Consistent marginals for the pair of XX chains with Ising rungs

Each cell n ∈ ℤ has two spins ½, with Pauli matrices (Xₙ, Yₙ, Zₙ) and (X′ₙ, Y′ₙ, Z′ₙ), and

H = Σₙ [XₙXₙ₊₁ + YₙYₙ₊₁ + X′ₙX′ₙ₊₁ + Y′ₙY′ₙ₊₁ − 0.5 ZₙZ′ₙ].

Bound the ground-state energy per cell, e, by requiring a cluster's density matrix to look translation invariant.

Gaps and percentages come from the printed, rounded numbers.

On the consecutive sites 1, 1′, 2, 2′, 3, 3′, 4 (written 1…4), sharing each term equally among its copies gives

K = (1/3) (X₁X₂ + X₂X₃ + X₃X₄ + Y₁Y₂ + Y₂Y₃ + Y₃Y₄) + (1/2) (X′₁X′₂ + X′₂X′₃ + Y′₁Y′₂ + Y′₂Y′₃) − (1/6) (Z₁Z′₁ + Z₂Z′₂ + Z₃Z′₃),

whose translates add up to H. The sectors of K begin at −2.9417 for even parity of the number of steps down from all spins up and −2.9417 for odd. So e ≥ −2.9417 (bounds are verified and rounded outwards). Averaged over translations, the true state has the same reduced density matrix (marginal) on sites 1…3 and on 2…4, and minimizing ⟨K⟩ under that condition raises the bound to −2.8617. To see what matters, each row below requires one more operator to have the same mean on all its copies in the cluster. Each was picked for its gain and simplicity, from up to 13 tried at that step.

operator | copies' means in the previous optimal density matrix | e ≥ | part of the full gain so far
ZₙZₙ₊₁ | −0.80, −0.21, −0.80 | −2.8688 | 91%
ZₙZ′ₙ | 0.24, 0.11, 0.13 | −2.8626 | 99%

The multipliers of these conditions add terms that cancel between translates. Rounded, they give the certificate

K′ = 0.35 X₁X₂ + 0.3 X₂X₃ + 0.35 X₃X₄ + 0.35 Y₁Y₂ + 0.3 Y₂Y₃ + 0.35 Y₃Y₄ + 0.5 X′₁X′₂ + 0.5 X′₂X′₃ + 0.5 Y′₁Y′₂ + 0.5 Y′₂Y′₃ − 0.1 Z₁Z′₁ − 0.25 Z₂Z′₂ − 0.15 Z₃Z′₃ − 0.15 Z₁Z₂ + 0.25 Z₂Z₃ − 0.1 Z₃Z₄.

The sectors of K′ begin at −2.8646 for even parity and −2.8646 for odd. So e ≥ −2.8646. The last row's −2.8626 uses the multipliers before rounding, and the full −2.8617 uses all the conditions, in separate certificates.

Matrix-product states of bond dimension χ give e ≤ −2.278 (χ = 2), −2.531 (χ = 4), −2.562 (χ = 8), −2.575 (χ = 16) and −2.579 (χ = 32). The best product state found has −2.000, so the correlation energy is about 0.579. The table's three lower bounds impose no condition, equal means for the terms of H, and equal marginals. The gap from the third to −2.579 is given relative to the correlation energy.

best cluster tried of each length | states | no condition | terms of H | marginals | gap | time
1…2′ | 16 | −4.032 | −4.032 | −4.032 | 251% | 0.3 s
1…3 | 32 | −3.445 | −3.444 | −3.438 | 148% | 0.01 s
1′…4 | 64 | −2.866 | −2.866 | −2.864 | 49% | 0.02 s
1…4 | 128 | −2.9417 | −2.8625 | −2.8617 | 49% | 0.07 s
1…4′ | 256 | −3.021 | −2.8617 | −2.8617 | 49% | 0.5 s

Hence −2.8617 ≤ e ≤ −2.579. The lower bound comes from the marginals on sites 1…4, by a separate certificate that is not printed. On sites 1…4′, operators outside H add nothing to the digits of −2.8617.

uncertified mean | optimum on 7 spins | on 8 | trial state
XₙXₙ₊₁ | −0.699 | −0.699 | −0.647
YₙYₙ₊₁ | −0.699 | −0.699 | −0.609
X′ₙX′ₙ₊₁ | −0.699 | −0.699 | −0.646
Y′ₙY′ₙ₊₁ | −0.699 | −0.699 | −0.609
ZₙZ′ₙ | 0.133 | 0.133 | 0.138
ZₙZₙ₊₁ | −0.506 | −0.506 | −0.412

The optimum has entropy 1.00 bits on sites 1…4 but 2.20 on 1…3, a drop that no translation-invariant state can have. On 1…4′ the drop is 2.0 bits.

With coefficient g on O = ZₙZ′ₙ, equal marginals within sites 1…4 and freshly optimized trial states with χ ≤ 16 give:

g | e ≥ | e ≤ | product state | gap | ⟨O⟩ at the optimum | in the trial state
−0.25 | −2.837 | −2.550 | −2.000 | 52% | 0.066 | 0.068
−0.5 | −2.8617 | −2.575 | −2.000 | 50% | 0.133 | 0.137
−0.75 | −2.904 | −2.618 | −2.000 | 46% | 0.200 | 0.210
−1 | −2.962 | −2.681 | −2.000 | 41% | 0.268 | 0.292
−1.5 | −3.129 | −2.874 | −2.000 | 29% | 0.400 | 0.470